A colour centre with 9 nuclei, in a field

An electron spin 1/2 has H = 70 Sᶻ + Σ A S·I (model values, MHz) with 1 × ¹⁵N (I = 1/2, A = 50), 6 × ¹³C (I = 1/2, A = 10) and 2 × ¹³C (I = 1/2, A = −12). Bound the lowest energy E at M = Sᶻ + Σ Iᶻ = −3, 0 and 3.

Bounds are rounded outwards (lower ones down, upper ones up), and the pieces' minima and the coefficients in Hψ/ψ are rounded down. Gains and percentages come from the printed bounds.

A star of bonds has no sign problem, so by Perron–Frobenius each group's total spin K is maximal in the lowest state, K = (1/2, 3, 1). Give each a piece A S·K + βSᶻ − μm, with m = Sᶻ + Kᶻ. These sum to H − μM if Σβ = 70 + 2μ, and then E ≥ μM + the sum of their minima. Their lower Breit–Rabi levels are −A/4 − μm − ½√(A²(K+½)² + 2Aβm + β²), or AK/2 ± β/2 − μm in the stretched states m = ±(K+½). With μ = 0, β = (64, 6, 0) gives E ≥ −53.108 − 22.255 − 6.000 = −81.363 at every M.

Barta's bound is E ≥ min Hψ/ψ for any ψ > 0, with the off-diagonal elements made negative. View a group as 2K qubits with n up, and take ψ = Π zⁿ. To the diagonal energy, flip-flops add −Σ|A|z(2K − n)/2 with the electron up, and −Σ|A|n/(2z) with it down.

M = −3. The basis state Sᶻ = −1/2, Kᶻ = (1/2, −2, −1) gives E ≤ −(70 + 50×1/2 − 10×2 + 12×1)/2 = −43.5. With μ = −6 the minima are:
  A = 50, β = 30, at m = 0: −12.5 − ½√(50² + 30²) ≥ −41.655
  A = 10, β = 40, at m = −5/2: −2.5 − 15 − ½√(35² − 2000 + 40²) ≥ −31.862
  A = −12, β = −12, at m = −3/2 (stretched): −6 + 6 − 9 ≥ −9.000
So E ≥ −41.655 − 31.862 − 9.000 + 18 = −64.517. With z = (1.86, 0.748, 0.339), Hψ/ψ is at least:
  electron up, Σn = 1: −59.508 + 71.5n₁ + 8.74n₂ − 3.966n₃, least at (0, 0, 1): −63.474
  electron down, Σn = 2: −13.5 − 38.441n₁ − 11.685n₂ − 11.7n₃, least at (1, 0, 1): −63.641
So E ≥ −63.641 by Barta. Diagonalizing 8 states certifies [−55.0964, −55.0963], with ⟨Kᶻ⟩ ≈ (0.33, −2.01, −0.97).

M = 0. The basis state Sᶻ = −1/2, Kᶻ = (1/2, 1, −1) gives E ≤ −(70 + 50×1/2 + 10×1 + 12×1)/2 = −58.5. With μ = −3 the minima are:
  A = 50, β = 45, at m = 0: −12.5 − ½√(50² + 45²) ≥ −46.135
  A = 10, β = 26, at m = −1/2: −2.5 − 1.5 − ½√(35² − 260 + 26²) ≥ −24.255
  A = −12, β = −7, at m = −3/2 (stretched): −6 + 3.5 − 4.5 ≥ −7.000
So E ≥ −46.135 − 24.255 − 7.000 = −77.39. With z = (2, 2, 1), Hψ/ψ is at least:
  electron up, Σn = 4: −108.5 + 75n₁ + 15n₂, least at (0, 2, 2): −78.5
  electron down, Σn = 5: −13.5 − 37.5n₁ − 7.5n₂, least at (1, 4, 0): −81
So E ≥ −81 by Barta. Diagonalizing 12 states certifies [−68.066, −68.065], with ⟨Kᶻ⟩ ≈ (0.41, 0.97, −0.97).

M = 3. The basis state Sᶻ = −1/2, Kᶻ = (1/2, 3, 0) gives E ≤ −(70 + 50×1/2 + 10×3)/2 = −62.5. With μ = 4 the minima are:
  A = 50, β = 58, at m = 0: −12.5 − ½√(50² + 58²) ≥ −50.789
  A = 10, β = 4, at m = 5/2: −2.5 − 10 − ½√(35² + 200 + 4²) ≥ −31.481
  A = −12, β = 16, at m = −1/2: 3 + 2 − ½√(18² + 192 + 16²) ≥ −8.893
So E ≥ −50.789 − 31.481 − 8.893 + 12 = −79.163. With z = (2.7, 7.1, 7.7), Hψ/ψ is at least:
  electron up, Σn = 7: −359.4 + 92.5n₁ + 40.5n₂ + 40.2n₃, least at (0, 5, 2): −76.5
  electron down, Σn = 8: −13.5 − 34.26n₁ − 5.705n₂ + 5.22n₃, least at (1, 6, 1): −76.77
So E ≥ −76.77 by Barta. Diagonalizing 8 states certifies [−70.2074, −70.2073], with ⟨Kᶻ⟩ ≈ (0.44, 2.98, 0.01).

Each bound's distance from the upper end of E's enclosure, relative to that end's gain below the basis state. The last two bounds optimize a log ψ that is quadratic in the n's:
M | gain | pieces | Barta | quadratic, lower | quadratic, upper
−3 | 11.5963 | 81% | 74% | −55.0964 (<0.01%) | −55.0963 (<0.01%)
0 | 9.565 | 97.5% | 135% | −68.64 (6.0%) | −68.043 (0.23%)
3 | 7.7073 | 116% | 85% | −70.2074 (<0.01%) | −70.2073 (<0.01%)